Exactly solvable pieces for the spin-2 Heisenberg model on a bond-depleted checkerboard lattice, J = (1, 1/2, 1/3, 1)

Spins 2 sit on an infinite checkerboard lattice with 1/3 of its bonds removed. Its 2D cell has eight sites (A1 to A4, B1 to B4), and B4(0,1) is B4 shifted by (0,1) cells. Each cell's 16 bonds form four symmetry classes:
class 1, J₁ = 1: A1–A2, A1–A3, A2–A4, A3–A4 (making squares)
class 2, J₂ = 1/2: A1–B1, A2–B3, A3–B4, A4–B2 (making dimers)
class 3, J₃ = 1/3: A1–B4, A2–B1, A3–B2, A4–B3 (making dimers)
class 4, J₄ = 1: A1–B4(0,1), A2–B1(1,0), A3–B2(−1,0), A4–B3(0,−1) (making dimers)
H = Σ J Sᵢ·Sⱼ counts each bond once, with ħ = 1. Bound the ground-state energy per site, e.

Decimal bounds are rounded outwards (lower ones down, upper ones up). Gaps and percentages come from the printed numbers.

Let cₖ be the mean of ⟨S·S⟩ over class k. The classes have 1/2, 1/2, 1/2 and 1/2 bonds per site, so e = (1/2)c₁ + (1/4)c₂ + (1/6)c₃ + (1/2)c₄. An operator inequality on a small piece, averaged over its symmetry copies, constrains c₁, c₂, c₃ and c₄ in any state. Minimizing e under such constraints gives a lower bound. A piece's sites are numbered as listed, and a sum of spins shares its letter with its quantum number.

Single bonds allow −6 ≤ c₁, c₂, c₃, c₄ ≤ 4, so e ≥ −17/2, with the optimum c = (−6, −6, −6, −6).

Stars.
(a) On the two-arm star {A1, B1, B4(0,1)}, K = S₂+S₃ and T = S₁+K give S₁·K = (1/2)T(T+1) − (1/2)K(K+1) − 3, with minimum −10 at (K, T) = (4, 2) (next −8 at (3, 1), then −7 at (4, 3)). Its bonds 1–2 (class 2) and 1–3 (class 4) give c₂ + c₄ ≥ −10, which the last optimum's −12 violates.
(b) On the three-arm star {A1, A2, A3, B4(0,1)}, K = S₂+S₃+S₄ and T = S₁+K give S₁·K = (1/2)T(T+1) − (1/2)K(K+1) − 3, with minimum −14 at (K, T) = (6, 4) (next −12 at (5, 3), then −10 at (4, 2)). Its bonds 1–2, 1–3 (class 1) and 1–4 (class 4) give 2c₁ + c₄ ≥ −14, which the last optimum's −18 violates.
(c) The three-arm star {A1, B1, B4, B4(0,1)} has the levels of (b). Its bonds 1–2 (class 2), 1–3 (class 3) and 1–4 (class 4) give c₂ + c₃ + c₄ ≥ −14, which the last optimum's −18 violates.
By (a), (b) and (c), e = (1/12)(c₂ + c₄) + (1/4)(2c₁ + c₄) + (1/6)(c₂ + c₃ + c₄) ≥ −5/6 − 7/2 − 7/3 = −20/3, now at c = (−4, −4, −4, −6).

Simplices.
(d) On the triangle {A1, A3, B4}, T = S₁+S₂+S₃ gives S₁·S₂ + S₁·S₃ + S₂·S₃ = (1/2)T(T+1) − 9, with minimum −9 at T = 0 (next −8 at 1, then −6 at 2). Its bonds 1–2 (class 1), 2–3 (class 2) and 1–3 (class 3) give c₁ + c₂ + c₃ ≥ −9, which the last optimum's −12 violates.
By c₄ ≥ −6, (a), (b) and (d), e = (1/4)c₄ + (1/12)(c₂ + c₄) + (1/6)(2c₁ + c₄) + (1/6)(c₁ + c₂ + c₃) ≥ −3/2 − 5/6 − 7/3 − 3/2 = −37/6, now at c = (−4, −4, −1, −6).

Complete multipartite pieces gain nothing, as c = (−4, −4, −1, −6) still satisfies the one inequality kept for these pieces: 4c₁ ≥ −20, from equal weights on the square {A1, A4, A2, A3} (opposite corners first).

Pieces with weighted inner bonds.
(e) On the tailed triangle {A1, B4(0,1), A2, B1}, K = S₃+S₄, L = S₂+K and T = S₁+L give 3S₁·L + 2S₃·S₄ = (3/2)T(T+1) − (3/2)L(L+1) + K(K+1) − 21, with minimum −36 at (K, L, T) = (2, 4, 2) and (3, 5, 3) (next −34 at (1, 3, 1) and (4, 6, 4)). Its bonds 1–3 (class 1), 1–4 (class 2), 3–4 (class 3) and 1–2 (class 4), counted with their weights, give 3c₁ + 3c₂ + 2c₃ + 3c₄ ≥ −36, which the last optimum's −44 violates.
By c₄ ≥ −6, (b) and (e), e = (1/8)c₄ + (1/8)(2c₁ + c₄) + (1/12)(3c₁ + 3c₂ + 2c₃ + 3c₄) ≥ −3/4 − 7/4 − 3 = −11/2, now at c = (−4, −6/5, −6/5, −6).

Trial states give upper bounds.
Put A2, A3, B1 and B2 down and A1, A4, B3 and B4 up, reversing with each step along the first or second axis. Then 4 of 4, 4 of 4, 0 of 4 and 4 of 4 bonds are antiparallel, so c = (−4, −4, 4, −4) and e ≤ −13/3 < −4.3333.
On each antiparallel bond, with i up and j down, now apply exp(−2iθ SˣᵢSʸⱼ), and write s = sin θ, u = cos θ. These gates commute, and a partner of spin S shortens a site's mean spin by u^(2S). Summing 2S over a site's partners gives m = 16 (A1, A2, A3, A4) and 8 (B1, B2, B3, B4). With g = uᵐ⁻¹, a gated bond's ⟨S·S⟩ is multiplied by gᵢgⱼ + s(gᵢ + gⱼ), and any other's by u^(2S) for each partner that its ends don't share:
  c₁ = −4u³⁰ − 8su¹⁵
  c₂ = −4u²² − 4su⁷ − 4su¹⁵
  c₃ = 4u¹⁶
  c₄ = −4u²² − 4su⁷ − 4su¹⁵
At s = 0.08, c ≈ (−4.2426, −4.3451, 3.7997, −4.3451) and e ≤ −4.7468.

Each row keeps the pieces above it, except in the last column. Gaps run from the exact fractions above to the −4.7468 of the gated state, relative to its magnitude.
pieces added | inequalities kept for these pieces (the strongest for each left side) | e ≥ | gap | e ≥ from these and single bonds
single bonds | 8 | −8.5000 | 79% | −8.5000
stars | 19 | −6.6667 | 40% | −6.6667
simplices | 1 | −6.1667 | 30% | −7.0000
complete multipartite pieces | 1 | −6.1667 | 30% | −8.0000
pieces with weighted inner bonds | 182 | −5.5000 | 16% | −5.5000
The last column also rests on:
  6c₁ + 3c₂ + 2c₃ + 3c₄ ≥ −48, from weights 3 (1–2, 1–3, 1–4, 1–5) and 2 (4–5) on the 5-site piece {A1, A3, B4(0,1), A2, B1}
  for simplices, e = (1/3)c₁ + (1/12)c₂ + (1/2)c₄ + (1/6)(c₁ + c₂ + c₃) ≥ −2 − 1/2 − 3 − 3/2 = −7
  for complete multipartite pieces, e = (1/4)c₂ + (1/6)c₃ + (1/2)c₄ + (1/8)(4c₁) ≥ −3/2 − 1 − 3 − 5/2 = −8
  for pieces with weighted inner bonds, e = (1/4)c₄ + (1/12)(6c₁ + 3c₂ + 2c₃ + 3c₄) ≥ −3/2 − 4 = −11/2
Of the inequalities kept in all rows together, 196 aren't printed above, as no bound in the table needs them.

So −5.5000 ≤ e ≤ −4.7468. The gated state leaves slack 1.6549 in c₄ ≥ −6, 1.1697 in (b) and 4.8010 in (e). Multiplied by 1/8, 1/8 and 1/12, that is 27.5%, 19.4% and 53.1% of the gap of 0.7532. With e ≤ −4.7468, single bonds and the lettered inequalities force c₁ ≤ −0.987; c₄ ≤ −1.493.

Varying J₄ alone also uses:
  6c₁ + 3c₂ + 2c₃ ≥ −36, from weights 3 (1–2, 1–3, 1–4) and 2 (3–4) on the tailed triangle {A1, A3, A2, B1}
  6c₁ + 3c₂ + 2c₃ + 3c₄ ≥ −48, as above
The bound is then a broken line:
J₄ | optimal c | e ≥
0 to 1/2 | (−5, −6/5, −6/5, −4) | −3 − 2J₄
1/2 to 2 | (−4, −6/5, −6/5, −6) | −5/2 − 3J₄